A two-dimensional donor in a three-quarter disc: Temple and Lehmann bounds

In effective atomic units, H = −½∇² − 1/r acts in the 2D continuum region r < 1, 0 < φ < 3π/2, with ψ = 0 at r = 1 and ψ = 0 on the flat part of the boundary. The wave function is regular at r = 0. Enclose E, the second level with the angular factor sin(2φ/3). Levels are counted within that sector.

Bounds, including intermediate ones, are rounded outwards (lower ones down, upper ones up). Gaps and percentages come from the printed numbers.

If E < ρ ≤ E₃, the third level, then (H − E)(H − ρ) ≥ 0. That gives Temple's E ≥ ⟨H⟩ − variance/(ρ − ⟨H⟩) whenever ⟨H⟩ < ρ. Removing the wall at r = 1 lowers every level, to the Coulomb level n = 2/3 + 5/2 = 19/6, so E₃ ≥ −1²/(2·(19/6)²) ≥ −0.04987. A share 0.089 of the kinetic energy holds −1/r above its level n = 7/6, −(18/49)/0.089. The other 0.911 sees the empty cavity, whose third level exceeds 46.81, so E₃ ≥ 0.911·46.81 − (18/49)/0.089 ≥ 38.51. The tangent 1/r ≤ (7/72)/r² + 18/7 turns the empty cavity's Bessel order 2/3 into 1/2. That function's third positive zero exceeds 9.424, so E₃ ≥ 9.424²/2 − 18/7 ≥ 41.83. Rounding down, take ρ = 41.

The angular factor is an eigenfunction of the angular Laplacian with eigenvalue −4/9. Put r = x and write the radial function as r^(2/3) f(x). On 0 < x < 1,
  Hf = [−3x f″ − 7f′ − 6f]/(6x).
The measure is x^(7/3) dx, and f needs f(1) = 0. The first four basis functions are
  f₁ = 1 − x,  Hf₁ = (1/6)/x + 1
  f₂ = x − x²,  Hf₂ = −(7/6)/x + 7/3 + x
  f₃ = x² − x³,  Hf₃ = −10/3 + (11/2)x + x²
  f₄ = x³ − x⁴,  Hf₄ = −(13/2)x + (29/3)x² + x³
i, j | ⟨fᵢ, fⱼ⟩ | ⟨fᵢ, Hfⱼ⟩ | ⟨Hfᵢ, Hfⱼ⟩
1, 1 | 27/1040 | 33/364 | 779/1680
1, 2 | 27/1976 | 57/1040 | 313/624
2, 2 | 27/3344 | 123/2470 | 1381/1560
1, 3 | 27/3344 | 291/7904 | 11621/21840
2, 3 | 27/5225 | 3489/86944 | 113587/118560
3, 3 | 27/7700 | 1509/41800 | 608717/521664
1, 4 | 27/5225 | 177/6688 | 65023/118560
2, 4 | 27/7700 | 5361/167200 | 81119/81510
3, 4 | 27/10850 | 1137/36575 | 1289609/1003200
4, 4 | 27/14756 | 6753/238700 | 10369343/7022400

The 2×2 secular equation 8505ε² − 195624ε + 560747 = 0 has roots 3.3562 and 19.645 (rounded up), so E ≤ 19.645. Lehmann's vector, which maximizes the Temple bound, is near
  f = f₁ − 2f₂ = 1 − 3x + 2x²,
  Hf = (5/2)/x − 11/3 − 2x,
with ⟨H⟩ = 35816/1827 ≈ 19.604 and variance 170.42. Subtracting 170.42/21.396 ≈ 7.965 gives E ≥ 11.63.
The 3×3 secular equation ε³ − 72.46032ε² + 1190.738ε − 3204.802 ≈ 0 has roots 3.3385, 19.249 and 49.874 (rounded up), so E ≤ 19.249. Lehmann's vector is near
  f = 2f₁ − 5f₂ + 2f₃ = 2 − 7x + 7x² − 2x³,
  Hf = (37/6)/x − 49/3 + 6x + 2x²,
with ⟨H⟩ = 374734/19503 ≈ 19.21 and variance 114.2. Subtracting 114.2/21.79 ≈ 5.24 gives E ≥ 13.97.
The 4×4 secular equation ε⁴ − 169.603ε³ + 8113.00ε² − 114197ε + 296981 ≈ 0 has roots 3.3381, 18.385, 48.883 and 98.998 (rounded up), so E ≤ 18.385. Lehmann's vector is near
  f = 8f₁ + 3f₂ − 58f₃ + 41f₄ = 8 − 5x − 61x² + 99x³ − 41x⁴,
  Hf = −(13/6)/x + 625/3 − (1165/2)x + (1015/3)x² + 41x³,
with ⟨H⟩ ≈ 18.42972 and variance 2.8602. Subtracting 2.8602/22.570 ≈ 0.12673 gives E ≥ 18.302.

More polynomials close the gap, which is given relative to Δ = E₃ − E ≈ 25.1:
functions | Ritz upper | Temple with Ritz's vector | Lehmann lower | gap/Δ | seconds
2 | 19.7 | 11.6 | 11.6 | 0.32 | 0.002
3 | 19.3 | 13.8 | 14.0 | 0.21 | 0.002
4 | 18.385 | 18.092 | 18.305 | 0.0032 | 0.003
5 | 18.374 | 18.253 | 18.329 | 0.0018 | 0.006
7 | 18.36686 | 18.36633 | 18.36665 | 8.4e-6 | 0.007
9 | 18.36684438 | 18.36684369 | 18.36684413 | 1.0e-8 | 0.01

The lower bound that each floor gives, with four functions (the last is min Hψ/ψ for a polynomial with two nodes):
floor | ρ | Lehmann
free atom | −0.04987 | no bound
shared kinetic energy | 38.51 | 18.2896
inverse-square tangent | 41.83 | 18.3101
local energy | 43.4 | 18.3181
At ρ = 41, raising the lower bound from 18.305 to 18.36684413 closes 77% of the 4-function gap.

Local-energy bounds on the same level as the outer wall moves:
outer wall's r | lower | upper
0.7 | 39.310 | 39.311
0.9 | 23.044 | 23.045
1 | 18.366 | 18.367
1.3 | 10.334 | 10.335